Is there a complete gap above band 2 of a tetragonal lattice with space group P4₂cm?

An atom in the infinite continuum has H = −∇² + V with

V = 0.8 (cos x + cos y) − 1.5 sin x sin y cos z + sin 2z.

The coordinates are the phases bᵢ·r of the cell's reciprocal basis, so ∇² = ∂x² + ∂y² + 0.75∂z², with energies in units of ħ²b₁²/2m. Reciprocal vectors G = (h, j, l) have integer entries, and |G|² = h² + j² + 0.75l². Bound Δ = min E₃(k) − max E₂(k), over the whole Brillouin zone of the primitive cell.

Bounds are rounded outwards (lower ones down, upper ones up), and squared distances are rounded up. Percentages and bounds on Δ come from the printed numbers, unless marked “before rounding” or “by slope”.

Term by term V ≥ −(0.8×2 + 1.5×1 + 1×1) = −4.1, and subdividing the cell proves V ≥ v = −2.7. Treated as separate oscillators (uncertified), the wells give no gap above band 2, to the digits shown.

well at (in units of π) | per primitive cell | V | curvatures κ | quanta √(2κ) | lowest level
(0.74, 1.26, 0.79) | 4 | −2.69 | 0.536, 1.73, 3.50 | 1.04, 1.86, 2.65 | 0.09

Symmetry and time reversal leave 1/16 of the zone, a polyhedron with corners Γ = (0, 0, 0), Z = (0, 0, 1/2), X = (1/2, 0, 0), R = (1/2, 0, 1/2), M = (1/2, 1/2, 0) and A = (1/2, 1/2, 1/2), where |k|² ≤ 11/16. Plane waves up to a cutoff give upper bounds. On the rest H(k) ≥ d(G) = (|G| − |k|max)² − 2.7. If every d exceeds 0.3, subtracting Σ V|G⟩⟨G|V/(d − 0.3) over them (Schur) gives a lower matrix, whose levels below 0.3 are lower bounds at every k. Where a coarse search puts the edges, the two matrices give:

G² up to | waves | least d | E₂ at M | E₃ at X
3 | 29 | (√4 − 0.829)² − 2.7 ≈ −1.3 | ≤ −0.159, no lower bound | ≤ 0.170, no lower bound
5.75 | 81 | (√6.75 − 0.829)² − 2.7 ≈ 0.4 | [−1.090, −0.248] | [−1.018, −0.010]
9.75 | 147 | (√10 − 0.829)² − 2.7 ≈ 2.7 | [−0.312, −0.300] | [−0.0364, −0.0277]
14.75 | 277 | (√15.75 − 0.829)² − 2.7 ≈ 7.2 | [−0.30490, −0.30433] | [−0.03096, −0.03070]

With 277 waves, the symmetry points and corners show that Δ ≤ −0.03 + 0.305 = 0.275:

k | levels for V = 0 | lower bands, roughly | E₂ | E₃
Γ | 0, 3/4 (×2) | −0.75 | [−0.393, −0.391] | [0.225, 0.226]
Z | 3/16 (×2), 19/16 (×8) | −0.61 | [−0.610, −0.609] | [0.241, 0.242]
X | 1/4 (×2), 1 (×4) | −0.70 | [−0.348, −0.347] | [−0.031, −0.030]
R | 7/16 (×4) | −0.56 | [−0.564, −0.562] | [0.065, 0.067]
M | 1/2 (×4) | −0.66 | [−0.305, −0.304] | [−0.016, −0.014]
A | 11/16 (×8) | −0.52 | [−0.518, −0.517] | [0.014, 0.016]

In between, use that H(k) − |k|² is affine in k. Cut the domain into eight cells and freeze the two lowest states of each centre. Their top Ritz value is at least E₂ and convex in k, so the corners prove E₂ ≤ −0.189:

corners (worst 6 cells) | top Ritz value there
(1/4, 1/4, 1/4), X, M, A | −0.372, −0.192, −0.189, −0.366
(1/4, 1/4, 0), X, M, (1/4, 1/4, 1/4) | −0.323, −0.268, −0.200, −0.345
Γ, Z, R, (1/4, 1/4, 1/4) | −0.228, −0.557, −0.432, −0.396
(1/4, 1/4, 1/4), X, R, (1/2, 1/4, 1/4) | −0.370, −0.230, −0.493, −0.386
Γ, X, R, (1/4, 1/4, 1/4) | −0.240, −0.234, −0.414, −0.394
Γ, X, (1/4, 1/4, 0), (1/4, 1/4, 1/4) | −0.324, −0.255, −0.330, −0.352

For E₃, cut the domain afresh, and in each cell add to the lower matrix a large multiple of the projector on the centre's two lowest states. That has rank two, so the least eigenvalue μ is still at most E₃. For any point c, μ − |k − c|² is concave in k, so its least value at the corners bounds the whole cell. With rounded entries this gives E₃ ≥ −0.150:

corners (worst 6 cells) | μ there | c | squared distance to c | least difference
(1/4, 1/4, 1/4), X, M, A | 0.047, −0.044, −0.060, −0.027 | (0.5, 0.27, 0.21) | 0.065, 0.106, 0.086, 0.116 | −0.150
(1/4, 1/4, 0), X, M, (1/4, 1/4, 1/4) | 0.062, −0.057, −0.097, 0.076 | (0.5, 0.29, 0) | 0.065, 0.085, 0.045, 0.111 | −0.142
(1/4, 1/4, 1/4), Z, R, A | 0.083, 0.155, 0.002, −0.107 | (0.4, 0.36, 0.5) | 0.082, 0.290, 0.140, 0.030 | −0.138
Γ, X, (1/4, 1/4, 0), (1/4, 1/4, 1/4) | 0.178, −0.098, 0.068, 0.081 | X | 0.250, 0, 0.125, 0.172 | −0.098
Γ, X, R, (1/4, 1/4, 1/4) | 0.165, −0.073, 0.020, 0.067 | (0.49, 0, 0.13) | 0.253, 0.013, 0.103, 0.131 | −0.088
(1/4, 1/4, 1/4), (1/2, 1/4, 1/4), R, A | 0.055, −0.005, 0.039, −0.043 | (0.5, 0.33, 0.5) | 0.116, 0.054, 0.109, 0.029 | −0.072

Conversely, E₂ ≥ −0.30490 at M and E₃ ≤ −0.03070 at X, so Δ ≤ 0.27420. The slack is the distance to that, as a share of its size. Now bisect the worst cell repeatedly, each half keeping its parent's bound if that is better. Here the corner values and distances aren't rounded. For comparison, the last column uses only that √(E + 2.7) has slope at most 1 in k, with at least as many cells.

cells | max E₂ ≤ | min E₃ ≥ | Δ ≥ | slack | time | Δ ≥, by slope
3 + 3 | −0.144 | −0.196 | −0.052 | 119% | 0.5 s | −2.579
8 + 8 | −0.189 | −0.147 | 0.042 | 85% | 2.0 s | −1.837
40 + 40 | −0.287 | −0.050 | 0.237 | 14% | 11 s | −0.881
200 + 200 | −0.30433 | −0.03098 | 0.27335 | 0.31% | 56 s | −0.347

So 0.27335 ≤ Δ ≤ 0.27420, and the gap is complete. Before rounding, the cutoff's uncertainty in the two levels behind the upper bound makes up nearly all of this interval. Discarding the cells whose bounds rule them out puts the maximum within 0.21 of M, up to symmetry.

The same proof at other depths gives:

V scaled by | max E₂ | min E₃ | Δ
0.25 | [0.646, 0.648] | [0.399, 0.407] | [−0.249, −0.239]
0.5 | [0.435, 0.438] | [0.302, 0.305] | [−0.136, −0.130]
0.75 | [0.110, 0.112] | [0.161, 0.162] | [0.049, 0.052]
1 | [−0.30490, −0.30433] | [−0.03098, −0.03070] | [0.27335, 0.27420]

The gap opens between 0.5 and 0.75 times this depth.